Temple's bound with a proved gap for a 14-site piece of the square lattice in the Hubbard model

The sites, with one orbital each, lie on a square grid:

 1   2   3
 4       5   6   7
 8   9  10  11
12  13  14

The 17 nearest-neighbour bonds are 1–2–3, 5–6–7, 8–9–10–11, 12–13–14, 1–4, 3–5, 4–8, 5–10, 6–11, 8–12, 9–13 and 10–14. The Hamiltonian is H = −t Σ hᵢⱼ + U Σ nᵢ↑nᵢ↓, where hᵢⱼ = Σσ (c†ᵢσ cⱼσ + h.c.) hops along a bond. Here t = 1 and U = 4, so energies are in units of t.

With five electrons and total spin 1/2, this finite lattice model has 19,110 multiplets, with energies E₀ ≤ E₁ ≤ …. We bound E₀ from both sides, using only products of the Hamiltonian with vectors.

Bounds are rounded outwards: lower ones (including Temple's ρ) down, and upper ones (the mean energies) up. Differences and percentages come from the printed numbers.

Temple's inequality says that a state with mean energy m and variance σ² gives E₀ ≥ m − σ²/(ρ − m), provided that m < ρ ≤ E₁. It follows from ⟨(H − E₀)(H − ρ)⟩ ≥ 0. A Ritz value for E₁ is an upper bound, so it can't serve as ρ. But the repulsion is positive, so no level Eⱼ falls as U grows, and at U = 0 all are known. The one-electron levels are ±2.721, ±2.086, ±1.732, ±1.156, ±0.773, ±0.558 and 0 (twice). Listing their occupations from the lowest up, the free doublets begin:

level | occupations | energy
E₀ | 221 | −11.346
E₁ | 212 | −10.992
E₂ | 2201 | −10.770
E₃–E₄ | 2111 | −10.416
E₅ | 22001 | −10.387
E₆ | 122 | −10.357
E₇ | 220001 | −10.172
E₈ | 2021 | −10.062
E₉–E₁₀ | 21101 | −10.033
E₁₁ | 2102 | −9.840

The free E₁ gives ρ = −10.993, but at U = 4 the best trial state has m = −10.292285, which is above it. So start from E₁₁ ≥ −9.840 and raise U in steps, with the start and the steps planned from the numerical low spectrum up to the final U. Eⱼ ≥ x means that at most j levels lie below x, so finding i of them in a window under x leaves at most j − i below the window, there and at all larger U. Residuals verify each value to 10⁻⁴ (0.4 s in all, without the planning).

U | known | eigenvalues found below that | conclusion
0.4 | E₁₁ ≥ −9.840 | −9.8433, −9.8723, −9.8803, −9.9722 | E₇ ≥ −9.973
0.85 | E₇ ≥ −9.973 | −9.9860, −10.0130, −10.0522, −10.1220 | E₃ ≥ −10.123
1.5 | E₃ ≥ −10.123 | −10.1317 | E₂ ≥ −10.132
2.7 | E₂ ≥ −10.132 | −10.1453 | E₁ ≥ −10.146

So ρ = −10.146 is valid at U = 4, whereas such a chain from E₈ or E₉ is estimated to end near −10.23 or −10.28. The trial states are Lanczos vectors grown from the free ground doublet, which has Σ⟨nᵢ↑nᵢ↓⟩ = 0.0031 + 0.0034 + 0.0139 + 0.0146 + 0.0662 + 0.0557 + 0.0024 + 0.0564 + 0.0511 + 0.0698 + 0.0238 + 0.0259 + 0.0510 + 0.0124 = 0.4497, and so m ≈ −11.346 + 4×0.4497. The tridiagonal matrix begins with −9.55, −1.45, 1.28, 2.29, 0.05 on its diagonal and 2.32, 3.33, 6.54, 4.83 beside it. Lehmann's bound is Temple's for the vector of the same Krylov space that makes it highest. Widths are shares of the 0.745 that m gains in all.

Lanczos steps | m ≥ E₀ | σ² | ρ − m | Temple | width | Lehmann | width
0 | −9.547 | 5.36 | −0.599 | no bound | – | no bound | –
1 | −10.16284 | 0.734 | 0.01684 | −53.8 | 5857% | −52.8 | 5723%
2 | −10.233 | 0.287 | 0.087 | −13.6 | 452% | −12.70 | 331%
3 | −10.267 | 0.0917 | 0.121 | −11.03 | 102% | −10.81 | 73%
4 | −10.279 | 0.0493 | 0.133 | −10.65 | 50% | −10.49 | 28%
6 | −10.288 | 0.0133 | 0.142 | −10.382 | 13% | −10.333 | 6.0%
8 | −10.291 | 0.00436 | 0.145 | −10.322 | 4.2% | −10.304 | 1.7%
10 | −10.29195 | 0.00134 | 0.14595 | −10.3012 | 1.2% | −10.2958 | 0.52%
12 | −10.29219 | 0.000397 | 0.14619 | −10.2950 | 0.38% | −10.2934 | 0.16%
15 | −10.292275 | 0.000048 | 0.146275 | −10.29261 | 0.045% | −10.29244 | 0.022%
20 | −10.292285 | 0.0000011 | 0.146285 | −10.292293 | 0.0011% | −10.292290 | 0.00067%

Taking E₀ ≈ −10.292285, after four steps the upper bound is off by 0.013 and Temple's by 0.36. The inequality allows the admixed states to sit at ρ, 0.146 above E₀, while their typical excitation energy σ²/(m − E₀) is 0.0493/0.013 ≈ 3.8. The numerical E₁ ≈ −9.932 in place of ρ would narrow Temple's last bracket by a factor of 2.46. Temple's last bound is −10.292293, and Lehmann's best gives −10.292290 ≤ E₀ ≤ −10.292285. This doublet is nondegenerate, with the next at least 0.146285 higher.